Bottom of the lowest band, from local energies, in a body-centred tetragonal lattice with space group I4₁/amd

A particle in the infinite continuum has H = −∇² + V, where

V = −0.8 C₁
C₁ = cos x cos z − sin y sin z

The coordinates are the phases bᵢ·r of the conventional cell's reciprocal basis, so ∇² = ∂x² + ∂y² + 1.5∂z², with energies in units of ħ²b₁²/2m. Reciprocal vectors G = (h, j, l) have integer entries with h + j + l even, and |G|² = h² + j² + 1.5l². Bound the least energy E₀, which is measured from V's mean.

Bounds are rounded outwards (lower ones down, upper ones up). Percentages come from the printed numbers.

Term by term V ≥ −(0.8×2) = −1.6, and subdividing the cell proves V ≥ v = −1.14. To improve on E₀ ≥ −1.14, write H = (∇ + ∇S)†·(∇ + ∇S) + ε, with S real and periodic. Here ε = V + ∇²S − |∇S|² is the local energy of exp(−S). The first term is nonnegative and annihilates exp(−S), so min ε ≤ E₀ ≤ max ε (Barta).

Build S from C₁. Each symmetrized wave C below has −∇²C = tC, so its coefficient in ∇Cᵢ·∇Cⱼ is that in CᵢCⱼ times (tᵢ + tⱼ − t)/2.

wave | t | size at most
C₁ | 2.5 | 2
C₂ = cos 2x − cos 2y | 4 | 2
C₃ = cos x sin y sin 2z | 8 | 1
C₄ = cos 2x cos 2z + cos 2y cos 2z | 10 | 2

C₁² = 1/2 + (1/4) C₂ − C₃ + (1/4) C₄, so |∇C₁|² = 5/4 + (1/8) C₂ + (3/2) C₃ − (5/8) C₄

For S = s₁C₁, ε has mean −1.25 s₁², and its terms include C₁ times −0.8 − 2.5 s₁.

The coefficient −0.32 would make ∇²S cancel V. Taking just that, S = −0.32 C₁ gives
ε = −0.128 − 0.0128 C₂ − 0.1536 C₃ + 0.064 C₄.
The waves add up to at most 0.3072 in size, so E₀ ≥ −0.436.

Tuned for the true minimum, S = −0.27 C₁ gives
ε = −0.091125 − 0.125 C₁ − 0.0091125 C₂ − 0.10935 C₃ + 0.0455625 C₄.
At (0, π/2, 0), ε ≈ −0.234, and subdivision proves −0.255 ≤ ε ≤ 0.18 everywhere.

Since min ε is concave in S, it can be maximized numerically, and then proved by subdivision. The listed waves join S in order of their terms' sizes in the last ε above. The shortfall is measured from the upper end of −0.1239989 ≤ E₀ ≤ −0.1239988, which Ritz's method and a Schur complement give in 778 fully symmetric functions (the ground state is positive, so it has that symmetry).

waves in S | rounded coefficient of C₁ | E₀ ≥ | relative shortfall | time
C₁ | −0.27 | −0.255 | 106% | 36 ms
+ C₃, C₄ | −0.31 | −0.167 | 35% | 76 ms
+ C₂ | −0.31 | −0.141 | 14% | 0.8 s
+ 4 more from the previous row's ε | −0.31 | −0.1261 | 1.7% | 0.6 s
+ 8 more from the previous row's ε | −0.31 | −0.12428 | 0.23% | 0.8 s
+ 16 more from the previous row's ε | −0.31 | −0.124027 | 0.023% | 1.4 s

The dual of the first row minimizes the energy over densities subject only to the uncertainty relation ⟨−∇²⟩ ≥ (25/16) ⟨C₁⟩²/⟨5/4 + (1/8) C₂ + (3/2) C₃ − (5/8) C₄⟩. These means are uncertified:

mean of | relaxed density | ground state
C₁ | 0.55 | 0.30
−∇² | 0.19 | 0.12

Second-order perturbation theory gives −0.8²×(1/2)/2.5 ≈ −0.1280, which is provably too low, by about 3.2% of |E₀|.